Josephson array at offset charge 1/2 on the two-leg ladder: moment bootstrap

On the infinite two-leg ladder, each site has a phase θ and an integer charge n = −i∂/∂θ. A site has 2 leg bonds and 1 rung bond. With ν = n − 1/2 and θ_ij = θ_i − θ_j,
H = ½ Σ ν_i² − (1/3) Σ_leg cos θ_ij − (1/3) Σ_rung cos θ_ij.
Bound the ground-state energy per site, e.

Bounds and proved ranges are rounded outwards (lower ends down, upper ends up). Gaps come from the rounded bounds.

A first lower bound is an uncertainty relation. Let C + iS = (1/3) Σ_leg exp i(θ − θ_j) + (1/3) exp i(θ − θ_rung) around a site, so that C² + S² ≤ 1. For A = ν − i(0.6)S, A†A ≥ 0 reads ν² ≥ 0.6C − 0.36S². A site's energy is at least ½ν² − ½C ≥ 0.18C² − 0.2C − 0.18, so e ≥ −53/225. Using instead ν² ≥ 1/4 and C ≤ 1 gives −3/8.

Trial states give the upper bounds −0.0653 from a mean-field product with ⟨n⟩ = 0.50 and |⟨exp iθ⟩| = 0.70; −0.0779 from a product of clusters of 4 sites; −0.0801, −0.0863, −0.0880 and −0.0883 from matrix-product states of bond dimension 2, 4, 8 and 12.

The bootstrap works with the moments of a large periodic lattice's ground state, which stays a ground state when averaged over the space group, complex conjugation, the global phase and (θ, ν) → (−θ, −ν). Let 1 be a neighbour of site 0 across a leg bond and 2 be a neighbour across a rung bond, with a prime for another such neighbour, and average over the choices. Products are Weyl-ordered. Then
e = ½⟨ν²⟩ − (1/3)⟨cos(θ₀ − θ₁)⟩ − (1/6)⟨cos(θ₀ − θ₂)⟩.
Minimizing this under constraints that the ground state obeys gives a lower bound. For any operators O, the matrix ⟨O†O′⟩ is positive (positivity), and ⟨[H, O]⟩ = 0 (stationarity). As no O can lower the energy, the matrix G(O, O′) = ½⟨O†[H, O′] + O′†[H, O]⟩ is positive too (stability). For example,
⟨[H, ν₀ exp i(θ₀ − θ₁)]⟩ = −1/6 − (1/6)⟨cos(θ₁ − θ₁′)⟩ − (1/6)⟨cos(θ₁ − θ₂)⟩ − ⟨ν₀ν₁ cos(θ₀ − θ₁)⟩ + ⟨ν₀² cos(θ₀ − θ₁)⟩ + (1/6)⟨cos(2θ₀ − 2θ₁)⟩ + (1/6)⟨cos(2θ₀ − θ₁ − θ₁′)⟩ + (1/6)⟨cos(2θ₀ − θ₁ − θ₂)⟩ = 0
⟨[H, ν₀ exp i(θ₀ − θ₂)]⟩ = −1/6 − (1/3)⟨cos(θ₁ − θ₂)⟩ − ⟨ν₀ν₂ cos(θ₀ − θ₂)⟩ + ⟨ν₀² cos(θ₀ − θ₂)⟩ + (1/6)⟨cos(2θ₀ − 2θ₂)⟩ + (1/3)⟨cos(2θ₀ − θ₁ − θ₂)⟩ = 0
G(ν, ν) = (1/3)⟨cos(θ₀ − θ₁)⟩ + (1/6)⟨cos(θ₀ − θ₂)⟩
G(exp(iθ), exp(iθ)) = 1/2
G(ν exp(iθ), ν exp(iθ)) = 1/8 + (3/2)⟨ν²⟩ + (1/3)⟨cos(θ₀ − θ₁)⟩ + (1/6)⟨cos(θ₀ − θ₂)⟩
G(exp(iθ), ν exp(iθ)) = 1/4 + ⟨ν²⟩

The first rung is positivity for the operators 1, ν₀, and ν_j and exp ±iθ_0j for the 3 neighbours j of site 0. Later rungs add stationarity and stability, which grow with the moments in use, and these groups of operators (not counting any that the first rung has):
phases (28 operators): exp iθ within seven steps
far (48 operators): ν and exp iθ_ij on bonds with an end within three steps
two-step (14 operators): exp iθ_ik for two-step paths ijk that contain site 0
doubles (24 operators): exp 2iθ_ij on bonds at site 0, and exp ±i(θ_ji + θ_jk) for paths ijk that contain site 0
kicks (20 operators): exp iθ_i times 1, ν_i, ν_j or exp iθ_ij on the same bonds
currents (12 operators): ν_i exp ±iθ_ij there
integers: ⟨O†N(N − 1)O′⟩ is positive for phase factors O, as N = n₀ or n₀ + n_j is a whole number
Each dual certificate is checked in interval arithmetic. Its residual is controlled by a priori bounds from ⟨ν²⟩ ≤ 1.3, which holds because e is at most the energy of n = 0.

Each row keeps the earlier constraints. Where there was a choice, the first column shows the gap that each candidate would leave, and the best was taken. Gaps to −0.0883 are relative to the best trial state's gain over the state n = 0, which is 1/8 + 0.0883 = 0.2133.
gap if added | added | moments | largest matrix | e ≥ | gap | seconds (other candidates excluded)
– | first rung | 13 | 11 | −0.1950 | 50% | 0.01
phases 50%, far 44%, two-step 40%, doubles 32%, kicks 28%, currents 28%, integers 48%, stationarity 50%, stability 50% | kicks | 40 | 20 | −0.1475 | 28% | 0.02
phases 23%, far 25%, two-step 26%, doubles 28%, currents 28%, integers 25%, stationarity 27%, stability 26% | phases | 100 | 44 | −0.1374 | 23% | 0.05
far 23%, two-step 23%, doubles 23%, currents 23%, integers 19%, stationarity 23%, stability 23% | integers | 131 | 44 | −0.1284 | 19% | 0.07
far 19%, two-step 19%, doubles 19%, currents 12%, stationarity 16%, stability 16% | currents | 133 | 44 | −0.1140 | 12% | 0.07
far 12%, two-step 11%, doubles 12%, stationarity 12%, stability 12% | two-step | 205 | 44 | −0.1121 | 11% | 0.1
far 11%, doubles 11%, stationarity 11%, stability 11% | doubles | 285 | 61 | −0.1109 | 11% | 0.2
far 10%, stationarity 10%, stability 10% | far | 477 | 109 | −0.1099 | 10% | 0.4
stationarity 9.6%, stability 9.2% | stability | 816 | 109 | −0.1080 | 9.2% | 1
– | stationarity | 816 | 109 | −0.1077 | 9.1% | 2
The last rung has 111 stationarity equations. Its gap is 15% without integers, 12% without currents, 10% without doubles, 10% without far, 9.8% without two-step, 9.6% without stability, 9.2% without stationarity and still 9.1% without kicks or without phases.

Some optimal moments of the first and last rungs follow. They are uncertified, and quantities at an optimum use their unrounded values. Extremizing a moment on the last rung, with the energy held below the best trial state's, proves a range for it. A dash marks a first-rung moment that isn't in e.
moment | first rung | last rung | proved range
⟨ν²⟩ | 0.19 | 0.34 | 0.30 to 0.42
⟨cos(θ₀ − θ₁)⟩ | 0.58 | 0.55 | 0.45 to 0.60
⟨cos(θ₀ − θ₂)⟩ | 0.58 | 0.56 | 0.39 to 0.62
⟨ν₀ν₁⟩ | – | −0.07 | −0.15 to 0.02
⟨cos(2θ₀ − 2θ₁)⟩ | – | 0.08 | 0.01 to 0.14
At the last optimum, G(exp(iθ), ν exp(iθ))² ≤ G(exp(iθ), exp(iθ)) G(ν exp(iθ), ν exp(iθ)) reads 0.585² ≤ 0.500 × 0.903. In all, −0.1077 ≤ e ≤ −0.0883.

With kicks, phases, integers, currents and two-step added, at other Josephson couplings:
factor | e ≥ | trial state's e | ⟨ν²⟩
1/4 | 0.0771 | 0.0839 | 0.249 to 0.293
1/2 | 0.020 | 0.034 | 0.25 to 0.36
2 | −0.426 | −0.379 | 0.31 to 0.79
4 | −1.151 | −1.115 | 0.53 to 1.06